Necessary and sufficient conditions for the well r e^(−r) to bind in two dimensions

In the continuum in two dimensions, H = −∇² − g v(r) (ħ = 1, mass ½), with v(r) = r e^(−r). For angular momenta m = 1, 2, 3, 5, 6, 7 and 15, bound the coupling at which the first bound state appears.

Bounds and their coefficients are rounded outwards (lower bounds down, sufficient couplings up). The table of lower bounds and the errors come from the printed numbers.

With t = ln r and λ = m, a sector binds exactly when some w(t), which stands for the radial function, has ∫(w′² + λ²w²) dt < g∫q w² dt, where q = r²v. Hölder's inequality and the sharp Sobolev inequality on the line then require g^p I(p) ≥ C(2λ)^(2p−1), with I(p) = ∫q^p dt and C = p^p Γ(p)²/((p − 1)^(p−1) Γ(2p)) (Glaser–Martin–Grosse–Thirring). p = 1 is Bargmann's condition.

I(1) = ∫ r²e^(−r) dr = 2, so g ≥ λ
I(5/4) = ∫ r^(11/4) e^(−5r/4) dr ≈ 1.91559, so g ≥ 1.5329λ^(6/5)
I(3/2) = ∫ r^(7/2) e^(−3r/2) dr = 35√6 √π/81 ≈ 1.87600, so g ≥ 1.6789λ^(4/3)
I(2) = ∫ r⁵e^(−2r) dr = 15/8 = 1.875, so g ≥ 1.6865λ^(3/2)
I(3) = ∫ r⁸e^(−3r) dr = 4480/2187 ≈ 2.04847, so g ≥ 1.5204λ^(5/3)
I(4) = ∫ r¹¹e^(−4r) dr = 155925/65536 ≈ 2.37923, so g ≥ 1.3815λ^(7/4)
I(6) = ∫ r¹⁷e^(−6r) dr = 14889875/4251528 ≈ 3.50224, so g ≥ 1.2107λ^(11/6)
p → ∞ is Hardy's bound. q peaks at r ≈ 3.00, where dq/dr = r²(3 − r)e^(−r) vanishes, and q ≤ 1929/1435 gives g ≥ 0.74390λ².

The resulting lower bounds on g are:
m | p = 1 | 5/4 | 3/2 | 2 | 3 | 4 | 6 | ∞
1 | 1.00 | 1.53 | 1.678 | 1.686 | 1.52 | 1.38 | 1.21 | 0.743
2 | 2.00 | 3.52 | 4.23 | 4.77 | 4.826 | 4.64 | 4.31 | 2.97
3 | 3.00 | 5.72 | 7.26 | 8.76 | 9.487 | 9.447 | 9.07 | 6.69
5 | 5.00 | 10.5 | 14.3 | 18.8 | 22.2 | 23.09 | 23.14 | 18.5
6 | 6.00 | 13.1 | 18.3 | 24.7 | 30.1 | 31.77 | 32.333 | 26.7
7 | 7.00 | 15.8 | 22.4 | 31.2 | 38.9 | 41.6 | 42.892 | 36.4
15 | 15.0 | 39.5 | 62.1 | 97.9 | 138 | 157 | 173.4 | 167

Any trial w gives a sufficient coupling, the left side's integral over the right's. Calogero's has a kink at r = R, and the Sobolev optimizers are smooth.
m = 1: min(r/R, R/r) with R = 2.8 gives 2/0.94305, or 2.13. sech(ln(r/2.7)) gives (8/3)/1.54483, or 1.727.
m = 2: min(r/R, R/r)² with R = 2.9 gives 4/0.58582, or 6.83. sech²(ln(r/2.8)) gives (32/5)/1.30143, or 4.918.
m = 3: min(r/R, R/r)³ with R = 2.9 gives 6/0.41735, or 14.38. sech²(3 ln(r/2.9)/2) gives (48/5)/1.00572, or 9.546.
m = 5: min(r/R, R/r)⁵ with R = 3 gives 10/0.26138, or 38.3. sech⁵(ln(r/2.9)) gives (5120/231)/0.948452, or 23.37.
m = 6: min(r/R, R/r)⁶ with R = 3 gives 12/0.21962, or 54.7. sech⁵(6 ln(r/2.9)/5) gives (2048/77)/0.821562, or 32.375.
m = 7: min(r/R, R/r)⁷ with R = 3 gives 14/0.18921, or 74.0. sech⁵(7 ln(r/2.9)/5) gives (1024/33)/0.721959, or 42.981.
m = 15: min(r/R, R/r)¹⁵ with R = 3 gives 30/0.089321, or 336. sech⁸(15 ln(r/3)/8) gives (196608/2431)/0.443879, or 182.3.

A validated node count gives the true thresholds, and relative errors are measured from the middle of its interval. The table has them for the better upper bound and for the best finite p above. Its last columns share out the latter's loss, unless that is negligible, between the two inequalities, in the true state (uncertified).
m | between | upper bound's error | p | its error | Hölder's share | Sobolev's
1 | 1.7124 and 1.7125 | 0.85% | 2 | 1.5% | 69% | 31%
2 | 4.8804 and 4.8805 | 0.77% | 3 | 1.1% | 63% | 37%
3 | 9.5239 and 9.5240 | 0.23% | 3 | 0.39% | 65% | 35%
5 | 23.261 and 23.262 | 0.47% | 6 | 0.52% | 55% | 45%
6 | 32.3586 and 32.3587 | 0.051% | 6 | 0.079% | 66% | 34%
7 | 42.9430 and 42.9431 | 0.088% | 6 | 0.12% | 61% | 39%
15 | 181.16 and 181.17 | 0.63% | 6 | 4.3% | 52% | 48%